Quantum bond vibrations in the cation of perylene, C₂₀H₁₂⁺

In a Su–Schrieffer–Heeger model without Coulomb terms, 19 π electrons in all, each of spin ½, move on 20 carbon atoms, bonded along 1–2–3–4–5–6–7–8–9–10–1, 3–8, 7–19–20–11–12–13–14–15–16–17–18–19, 9–11, 15–20. The one-electron matrix h has −t on each of the 24 bonds, and each t is the coordinate of its own untruncated oscillator, with the potential (t − 1)²/κ and the quantum ω. In units of an unstrained bond's hopping, κ = 0.6 and ω = 0.1. Enclose the ground energy E, counted from the free oscillators' zero-point energy.

Bounds are rounded outwards (lower ones down, upper ones up), and both terms of a bond's energy are rounded so as to lower it. The tables' gaps come from the printed numbers.

At t = 1, det(x + h) = (x − 1)⁴(x + 1)⁴(x³ − 3x − 1)(x³ − 3x + 1)(x³ + 2x² − 5x − 9)(x³ − 2x² − 5x + 9). The occupied Hückel levels are −2.588, −2.182, −1.879, −1.594, −1.532, −1.000, −1.000, −1.000, −1.000, −0.347, the last singly, which before rounding give −27.898. A Lewis structure that doubles 1–10, 2–3, 4–5, 6–7, 8–9, 11–20, 12–13, 14–15, 16–17, at t = 1.6, gives E ≤ −9·2.6 = −23.4.

At any geometry the electrons' energy is at least −tr|X| − μ, with X = h − μ, and tr|X| ≤ tr(A + XA⁻¹X)/2 for every matrix A > 0. That is quadratic in the t's, so H lies above a set of softened harmonic oscillators. For μ = 0 and a diagonal A, each atom adds −A/2. A bond gains −ct², with c the mean of 1/A on its two atoms, and its ground energy is −c/(1 − κc) + (ω/2)(√(1 − κc) − 1).
A = 2.2, as in McClelland's bound, gives E ≥ −20·1.1 − 24(0.625 + 0.0074) = −37.1776. Better, take A = 2 on the twelve atoms with two bonds and 2.4 on the eight atoms with three bonds:
eight bonds of type 2–2: c = 1/2, 1 − κc = 7/10, energy −0.7143 − 0.0082
eight bonds of type 2–3: c = 11/24, 1 − κc = 29/40, energy −0.6322 − 0.0075
eight bonds of type 3–3: c = 5/12, 1 − κc = 3/4, energy −0.5556 − 0.0067
So E ≥ −(12·2 + 8·2.4)/2 − 8·0.7225 − 8·0.6397 − 8·0.5623 = −36.996.

From above, relaxing the bonds to t = 1 + κp, with p the bond order, moves the levels to −3.43, −2.94, −2.54, −2.14, −2.13, −1.37, −1.37, −1.36, −1.35, −0.49, at an elastic cost of 4.934. From the unrounded levels, that determinant gives E ≤ −32.829, and mixing in states with one phonon and one electron–hole pair gives E ≤ −32.903 (30 ms). The tables give upper minus lower bound relative to the upper bound's gain over Hückel, here 5.005. The choice A = |X|, with μ at the Fermi level, makes the inequality exact at one geometry, but here μ lies on the half-filled level, so |X| is singular. The first two rows are worked above, and the last bound is a separate certificate with a full matrix A.
A | E ≥ | gap
a number | −37.1776 | 85%
by number of bonds | −36.996 | 82%
optimized (20 ms) | −33.280 | 7.5%

The optimized A leaves frequencies of 0.57 to 0.86 times ω. Against the determinant it loses 0.451, 26% of that in the potential's minimum and 74% in zero-point energy, while the phonon admixture gains 0.074. Uncertified:
bonds | relaxed t | mean t in the lower bound
1–2, 4–5, 13–14, 16–17 | 1.41 | 1.40
1–10, 5–6, 12–13, 17–18 | 1.39 | 1.39
2–3, 3–4, 14–15, 15–16 | 1.33 | 1.33
3–8, 15–20 | 1.32 | 1.32
6–7, 9–10, 11–12, 18–19 | 1.35 | 1.35
7–8, 8–9, 11–20, 19–20 | 1.32 | 1.31
7–19, 9–11 | 1.27 | 1.26

one change | range of relaxed t | E ≥, optimized A | E ≤ | gap
ω = 0.03 | as above | −33.026 | −32.852 | 3.5%
ω = 0.3 | as above | −33.878 | −33.027 | 17%
ω = 0.5 | as above | −34.414 | −33.129 | 25%
ω = 1 | as above | −35.636 | −33.332 | 42%
κ = 0.1 | 1.05 to 1.07 | −28.843 | −28.735 | 13%
κ = 0.2 | 1.09 to 1.13 | −29.742 | −29.571 | 10%
κ = 0.3 | 1.14 to 1.20 | −30.633 | −30.405 | 9.1%
κ = 1.2 | 1.52 to 1.82 | −38.532 | −37.882 | 6.5%
κ = 1.5 | 1.63 to 2.03 | −41.161 | −40.368 | 6.4%